The one-dimensional soft-Coulomb model of He–H–H

Four electrons on a continuous line repel by w(r) = 1/√(r² + 2.25), in atomic units. Fixed nuclei of charges 2, 1 and 1 at x = −3, 1 and 3 attract each with v(x) = −2/√((x + 3)² + 2.25) − 1/√((x − 1)² + 2.25) − 1/√((x − 3)² + 2.25). E is the lowest singlet. Nuclear repulsion is not included.

Bounds, including those on v, orbital energies and Onsager's cost, are rounded outwards (lower ones down, upper ones up). Gaps and the percentage recovered come from the printed numbers.

Cutting the line at ±15 with Neumann conditions can only lower E, and v ≥ −0.283 outside. With one, two, three or four electrons out there, their repulsion dropped and the rest bounded as below, the energy is at least −3.352 − 0.283 = −3.635, −2.621 − 2 × 0.283 = −3.187, −1.492 − 3 × 0.283 = −2.341 or −4 × 0.283 = −1.132. So a lower bound for |x| < 15 holds on the whole line, up to −3.635.

At the nuclei, v(−3) = −4/3 − 1/√18.25 − 1/√38.25 = −1.729, v(1) = −2/√18.25 − 2/3 − 1/√6.25 = −1.535 and v(3) = −2/√38.25 − 1/√6.25 − 2/3 = −1.390. Inside the cuts, orbitals 1 to 6 have energies of at least −1.492, −1.343, −1.075, −0.853, −0.655, −0.513. Dropping w gives E ≥ −2 × 1.492 − 2 × 1.343 = −5.670.

Onsager: w is positive definite, so the four electrons with countercharges 1.6, 0.9 and 0.9 at −3, 1 and 3 have energy ≥ 0, self-terms included. In place of their repulsion, v becomes −0.4/√((x + 3)² + 2.25) − 0.1/√((x − 1)² + 2.25) − 0.1/√((x − 3)² + 2.25), at a cost of ½(4 + 1.6² + 0.9² + 0.9²)w(0) + 0.81w(2) + 1.44w(4) + 1.44w(6) ≤ 3.621. The new levels inside the cuts give E ≥ −2 × 0.212 − 2 × 0.119 − 3.621 = −4.283, recovering 73% of w's effect (about 1.91).

A preliminary trial state gives E ≤ −3.76. Bazley's inequality w ≥ P[P(w + c)⁻¹P]⁻¹P − c holds for any projection P and shift c > 0. If P keeps the orbital products with energy under the cutoff −3.76 + 6c, all others stay at or above −3.76, and a finite matrix gives the bound. Projected singly, the pairs in the orbitals (1,1,2,2), even or odd under exchange, would trade means for harmonic means:
pair | number | ⟨w⟩ | 1/⟨1/(w + 0.05)⟩ − 0.05
(1,1) even | 1 | 0.459 | 0.404
(1,2) odd | 3 | 0.341 − 0.082 ≈ 0.259 | 0.235
(1,2) even | 1 | 0.341 + 0.082 ≈ 0.423 | 0.353
(2,2) even | 1 | 0.406 | 0.324
First order is about −5.670 + 0.459 + 3 × 0.259 + 0.423 + 0.406 ≈ −3.605. The cutoff −3.46 keeps 279 singlets and gives −3.767. The best trial state's main configurations in the first eight orbitals have these uncertified weights.
orbitals | energy | in that matrix's lowest state | in the best trial state
(1,1,2,2) | −2 × 1.492 − 2 × 1.343 = −5.670 | 0.6941 | 0.6925
(1,1,2,4) | −2 × 1.492 − 1.343 − 0.853 = −5.180 | 0.0976 | 0.0984
(1,2,2,3) | −1.492 − 2 × 1.343 − 1.075 = −5.253 | 0.0985 | 0.0975
(1,1,2,3) | −2 × 1.492 − 1.343 − 1.075 = −5.402 | 0.0655 | 0.0654
(1,2,2,5) | −1.492 − 2 × 1.343 − 0.655 = −4.833 | 0.0103 | 0.0106
(1,1,2,6) | −2 × 1.492 − 1.343 − 0.513 = −4.840 | 0.0052 | 0.0053
(1,2,3,4) | −1.492 − 1.343 − 1.075 − 0.853 = −4.763 | 0.0053 | 0.0053
all others | – | 0.0235 | 0.0250

Rayleigh–Ritz with walls at ±15 gives upper bounds, and gaps are relative to w's effect, 1.91.
c | cutoff | Neumann states | lower | upper | gap | time
0.05 | −3.46 | 279 | −3.7663 | −3.7634 | 0.15% | 0.14 s
0.2 | −2.56 | 1116 | −3.76450 | −3.76381 | 0.036% | 1.4 s
With fewer states, Neumann cuts at ±5 give −3.898 inside but only −4.836 outside, and walls there give −3.567. Neumann cuts at ±9 give −3.766 inside but only −3.856 outside, and walls there give −3.763. Altogether −3.76450 ≤ E ≤ −3.76381.

Moving the three nuclei gives:
spacings | nuclear repulsion | that plus E
3, 1 | w(1) + 2w(3) + 2w(4) = 1.6191 | [−2.4881, −2.4868]
3.5, 1.5 | w(1.5) + 2w(3.5) + 2w(5) = 1.3798 | [−2.5478, −2.5466]
4, 2 | w(2) + 2w(4) + 2w(6) = 1.191545 | [−2.57296, −2.57226]
4.5, 2.5 | w(2.5) + 2w(4.5) + 2w(7) = 1.0440 | [−2.5767, −2.5750]
5.5, 3.5 | w(3.5) + 2w(5.5) + 2w(9) = 0.8326 | [−2.5555, −2.5525]
So along this path the total has a local minimum between (4, 2) and (5.5, 3.5).